Boundary terms in a cluster bound for the attractive Hubbard model on the square lattice of staggered dimers at n = 1

Spin-½ electrons move on an infinite two-dimensional lattice with sites A and B in each cell. Each cell's bonds, with the far end's cell offset in brackets, are of three types:
  α (dimers): A–B, with t = 1
  β (between dimers): B–A(1,0), B–A(0,1), with t = 0.7
  γ (between dimers): B–A(1,1), with t = 0.7
Each site has four bonds.

  H = −Σ_bonds t T_ij + Σ_sites (U/2) q_i²,

with T_ij = Σ_σ (c†_iσ c_jσ + h.c.) and q_i = n_i − 1. Here U = −2. There is n = 1 electron per site, and e is the ground-state energy per site.

Take the cluster A00 B00 A01 B01 A10 A11, with sites numbered 1 to 6 in that order. Sites are named by position, so B10 is site B of cell (1,0). Which equalities between the means of equivalent operators raise its lower bound on e most, once the weights of H's own terms are optimized?

Bounds are rounded outwards (lower ones down, upper ones up). Gaps and percentages come from the printed numbers.

Averaging a ground state over the lattice's symmetries keeps its energy and gives equivalent terms equal means. All sites are equivalent. So if a cluster operator h has the same total coefficient, for each type of term, as one cell of H, then 2e = ⟨h⟩, which is at least the lowest level λ of h over all sectors of particle number and Sᶻ. Particle–hole symmetry makes a chemical potential unnecessary. A cluster's means refer to the lowest state of h, or to a mixture if there are several. The cluster has the bonds α 12 34, β 23 25 46, γ 26. Equal weights give
  h = −0.5(T_12 + T_34) − (7/15)(T_23 + T_25 + T_46) − 0.7 T_26 − (1/3)(q_1² + q_2² + q_3² + q_4² + q_5² + q_6²),
and e ≥ −2.2534. The largest sector has 400 states. Some of the means that should agree are (uncertified)
  q_1² 0.751, q_2² 0.568, q_3² 0.706, q_4² 0.625, q_5² 0.785, q_6² 0.692;
  T_12 1.171, T_34 1.392;
  T_23 0.431, T_25 1.060, T_46 0.909.
The optimized weights round to
  h = −0.87 T_12 − 0.13 T_34 − 0.71 T_23 − 0.59 T_25 − 0.1 T_46 − 0.7 T_26 − 0.11 q_1² − 1.72 q_2² − 0.08 q_3² − 0.12 q_4² + 0.02 q_5² + 0.01 q_6².
With 0, 1, 2, … electrons the lowest levels are about −2.00, −2.80, −4.13, −4.19, −4.295, −4.296, −4.296, −4.296, −4.295, −4.19, −4.13, −2.80, −2.00. The proved minimum gives e ≥ −4.2962/2 = −2.1481. A separate certificate, not shown, has less rounded coefficients, and its own minimum over all particle numbers gives −2.1477.

Upper bounds come from trial states. Uncorrelated sites, filled at random so as to minimize just the on-site terms, have energy −1. A Hartree–Fock state (densities that differ by up to 0.84 on equivalent sites) gives e ≤ −1.8272. Separate strips holding 7/8 of the bonds, in matrix-product states of bond dimension 50, give e ≤ −1.7847. A gap is the distance from a lower bound to −1.8272, relative to the energy −1 + 1.8272 = 0.8272 gained over the uncorrelated sites.

If operators F and G are equivalent in the lattice, a multiple of F − G may be added to h, and the best one forces ⟨F⟩ = ⟨G⟩. We write S_i for the spin at i, P_ij = c†_i↑ c†_i↓ c_j↓ c_j↑ + h.c., X_ij = Σ_σ (c†_iσ c_jσ + h.c.)(n_i,−σ − ½), S_ij = ½ c†_i σ c_j + h.c. (σ being the Pauli matrices) and R_kij = c†_k↑ c†_k↓ (c_i↓ c_j↑ + c_j↓ c_i↑) + h.c. For the five types of operator whose means disagree most, among simple ones on up to three orbitals, imposing just the most violated relation gives
  X_56 − X_36, with mean 0.282: e ≥ −2.1464;
  R_536 − R_356, with mean 0.255: e ≥ −2.1477;
  R_615 − R_613, with mean 0.218: e ≥ −2.1477;
  X_24 − X_63, with mean 0.184: e ≥ −2.1399;
  P_15 − P_56, with mean 0.177: e ≥ −2.1477.
Each step below makes such trials and keeps the best, reoptimizing all coefficients. An arrow is a translation, and ~ another symmetry.
step | F | G | their sites | ⟨F⟩, ⟨G⟩ before | both after | lower bound | its rise as a share of the starting gap
1 | X_24 | X_63 | B00 B01 ~ A11 A01 | −0.009, −0.193 | −0.033 | −2.1399 | 2.4%
2 | X_56 | X_36 | A10 A11 ~ A01 A11 | 0.114, −0.077 | −0.074 | −2.1394 | 0.2%
3 | S_5·S_36 | S_3·S_56 | A10 A01 A11 ~ A01 A10 A11 | 0.136, −0.017 | −0.005 | −2.1391 | 0.1%
4 | q_4 T_36 | q_2 T_15 | B01 A01 A11 → B00 A00 A10 | −0.230, −0.350 | −0.344 | −2.1376 | 0.5%
5 | R_356 | R_536 | A01 A10 A11 ~ A10 A01 A11 | −0.009, −0.354 | −0.037 | −2.1374 | 0.1%
6 | R_215 | R_436 | B00 A00 A10 → B01 A01 A11 | 0.350, 0.259 | 0.322 | −2.1355 | 0.6%
7 | q_5 q_6 | q_2 q_4 | A10 A11 ~ B00 B01 | 0.236, 0.022 | 0.021 | −2.1353 | 0.1%
8 | q_3 T_15 | q_5 T_13 | A01 A00 A10 ~ A10 A00 A01 | 0.033, −0.039 | −0.019 | −2.1351 | 0.1%
9 | X_42 | X_56 | B01 B00 ~ A10 A11 | 0.007, −0.061 | −0.008 | −2.1332 | 0.6%

At step 6 the largest mismatch, 0.267 between q_3 T_56 and q_5 T_36, would have gained almost nothing, against 0.0019 for the one kept.

Optimizing the weights of H's terms imposes 8 relations and gives −2.1477. Whole families, with Y_ij = Σ_σ (c†_iσ c_jσ + h.c.)(n_i,−σ − n_j,−σ)², add to that:
family | more relations | lower bound | share of that gap closed
+ S_k·S_ij | 12 | −2.1349 | 4.0%
+ X_ij | 9 | −2.1355 | 3.8%
+ q_k² S_i·S_j | 27 | −2.1371 | 3.3%
+ q_k² T_ij | 15 | −2.1373 | 3.2%
+ S_i·S_j | 7 | −2.1389 | 2.7%
+ R_kij | 12 | −2.1392 | 2.7%
+ P_ij | 7 | −2.1413 | 2.0%
+ q_k T_ij | 12 | −2.1424 | 1.7%
+ q_i q_j | 7 | −2.1449 | 0.9%
+ q_i² q_j² | 7 | −2.1467 | 0.3%
+ Y_ij | 3 | −2.1471 | 0.2%
+ the families on up to two orbitals together | 40 | −2.1284 | 6.0%
+ the families on up to three orbitals together | 118 | −2.1245 | 7.2%
The first eight families' largest mismatches at the optimized weights are S_5·S_16 0.095 against S_3·S_16 −0.028; X_56 0.135 against X_36 −0.147; q_3² S_2·S_4 −0.008 against q_2² S_1·S_5 −0.061; q_3² T_26 0.629 against q_5² T_26 0.511; S_2·S_4 −0.001 against S_1·S_5 −0.076; R_536 0.147 against R_356 −0.108; P_15 0.118 against P_56 −0.059; q_1 T_56 0.090 against q_1 T_36 −0.068.
The last row took 24 s from a warm start, and the nine chosen relations reach 63% of its gain over their starting point.

The gap 0.2973 of the best bound splits among the terms of H by the difference of their uncertified means:
term | coefficient per site | mean in the bound | in the best trial state | part of the gap
q_i² | −1 | 0.6066 | 0.5892 | 0.017
T_ij on α bonds | −0.5 | 1.2473 | 1.2298 | 0.009
T_ij on β bonds | −0.7 | 0.8454 | 0.5935 | 0.176
T_ij on γ bonds | −0.35 | 0.8641 | 0.5934 | 0.095

Result: −2.1245 ≤ e ≤ −1.8272, a gap of 36%. The lower bound comes from adding the families on up to three orbitals together, by a separate certificate that is not shown.